Closed-form bounds for a C₂₄H₁₈ hydrocarbon with four hexagons in the Hubbard model

The molecule is C₂₄H₁₈, with the SMILES C(C1=CC=CC=C1)=C1C=CC(=CC2=CC3=CC=CC=C3C=C2)C=C1. Its 24 carbons, numbered in that order, have one π orbital each, and the 27 bonds are 1–2–…–7, 8–9–…–22, 23–24, 1–8, 2–7, 8–24, 11–23, 13–22 and 15–20. The Hamiltonian is H = −t Σ hᵢⱼ + U Σ nᵢ↑nᵢ↓, where hᵢⱼ = Σσ (c†ᵢσ cⱼσ + h.c.) hops along a bond. Here t = 1 and U = 4, so energies are in units of t.

We bracket E₀, the lowest energy of this finite lattice model with 24 π electrons, from the bond graph and its spectrum. Working figures are rounded, while bounds come from interval arithmetic.

Bounds are rounded outwards (lower ones down, upper ones up), and working figures to the nearest. Gaps and percentages come from the printed bounds, and a percentage after “at least” is rounded down.

The graph is bipartite, with the 12 atoms 1, 3, 5, 7, 9, 11, 13, 15, 17, 19, 21 and 24 on one sublattice and 12 on the other, so by Lieb's theorem the ground state has spin 0. Its adjacency matrix A has no zero eigenvalues, and the eigenvalues are ±x, where y = x² solves y¹² − 27y¹¹ + 315y¹⁰ − … + 36 = 0. So x = 2.3654, 2.2538, 2.0734, 1.7931, 1.4984, 1.3162, 1.1644, 1 (three times), 0.6618 and 0.1992. Dropping the repulsion gives E₀ ≥ −2Σx ≥ −32.652.

At half filling the repulsion equals 2Σ(nᵢ − 1)². Shared equally among each atom's bonds, it leaves 27 dimers, whose lowest states are singlets at w/2 − √(w²/4 + 4), with w the mean of 4/degree over the two ends.

degrees | bonds | w | energy ≥
2 and 2 | 10 | 2 | −1.2361
2 and 3 | 16 | 5/3 | −1.3334
3 and 3 | 1 | 4/3 | −1.4416

These add up to −35.1370, worse than dropping the repulsion. Give each atom all of its repulsion and half of each hop. Its d neighbours act as one orbital with hopping √d/2, so that star's lowest energy is 1 − √(1 + d). With 18 of degree 2 and six of degree 3, E₀ ≥ −18×0.7321 − 6×1.0000 = −19.1778.

Langer and Mattis's bound splits H − 24 by spin, into two copies of Tσ + Σsᵢ(nᵢσ − ½), where Tσ is one spin's hopping and sᵢ = 2nᵢ,−σ − 1 = ±1 is conserved. With s the diagonal matrix of those signs, each is at least −½tr√(A² + 1 − (As + sA)). Changing sign on one sublattice reverses only the last term, so by concavity it can be dropped:
E₀ ≥ 24 − tr√(A² + 1) ≈ 24 − 2(2.5681 + 2.4657 + 2.3020 + 2.0531 + 1.8014 + 1.6530 + 1.5349 + 3×1.4142 + 1.1992 + 1.0196) = −17.6792, and the certified bound is E₀ ≥ −17.680.

For upper bounds, let the two spins fill the negative levels of −A with opposite staggered potentials ±Δ. At Δ = 1.5, with ω = √(x² + Δ²), each eigenvalue ±x contributes −x²/ω to the hopping energy and Δ/ω to the total staggered moment.

x | eigenvalues | ω | x²/ω | Δ/ω
2.3654 | 2 | 2.8009 | 1.9976 | 0.5355
2.2538 | 2 | 2.7073 | 1.8763 | 0.5541
2.0734 | 2 | 2.5591 | 1.6799 | 0.5861
1.7931 | 2 | 2.3378 | 1.3753 | 0.6416
1.4984 | 2 | 2.1202 | 1.0590 | 0.7075
1.3162 | 2 | 1.9956 | 0.8681 | 0.7517
1.1644 | 2 | 1.8989 | 0.7140 | 0.7899
1.0000 | 6 | 1.8028 | 0.5547 | 0.8320
0.6618 | 2 | 1.6395 | 0.2671 | 0.9149
0.1992 | 2 | 1.5132 | 0.0262 | 0.9913

The hopping energy is −23.0552, and the moment per atom is m = 0.74738. Each atom's double occupancy is (1 − mᵢ²)/4, and uneven moments only lower the total, so this spin-density wave's repulsion is at most 24(1 − m²) ≈ 10.5942, and E₀ ≤ −12.461. A self-consistent unrestricted determinant reaches −12.498, with |n↑ − n↓| = 0.79 (1, 12), 0.78 (14), 0.77 (3, 7, 9, 10, 16, 19, 21, 22, 23, 24), 0.76 (4, 5, 6, 17, 18) and 0.67 (2, 8, 11, 13, 15, 20) on the atoms in brackets.

A product of singlets puts the six-electron ground state on the hexagons {2, 3, 4, 5, 6, 7}, {8, 9, 10, 11, 23, 24} and {13, 14, 15, 20, 21, 22} (at most −3.6687 each) and the two-electron one on 16–17 and 18–19 (2 − √8 = −0.8284 each), and leaves one electron on each of atoms 1 and 12. The other seven bonds average to zero, so E₀ ≤ −12.662.

With the product of singlets, −17.680 ≤ E₀ ≤ −12.662, a gap of 40% of that state's binding energy from separate atoms. A matrix-product state of bond dimension 200 reaches −15.256, so at least 51% of that gap is on the upper side. Redoing the closed-form constructions at other U, with Δ retuned (to 0, the free determinant, for U ≤ 1), gives:

U | E₀ ≥ | ≤ spin-density wave | ≤ product of singlets | gap to the best of these
0.5 | −29.859 | −29.651 | −25.356 | 0.70%
1 | −27.429 | −26.651 | −22.926 | 2.9%
2 | −23.395 | −20.682 | −18.700 | 13%
8 | −11.421 | −6.605 | −7.088 | 61%
16 | −6.409 | −3.356 | −3.673 | 74%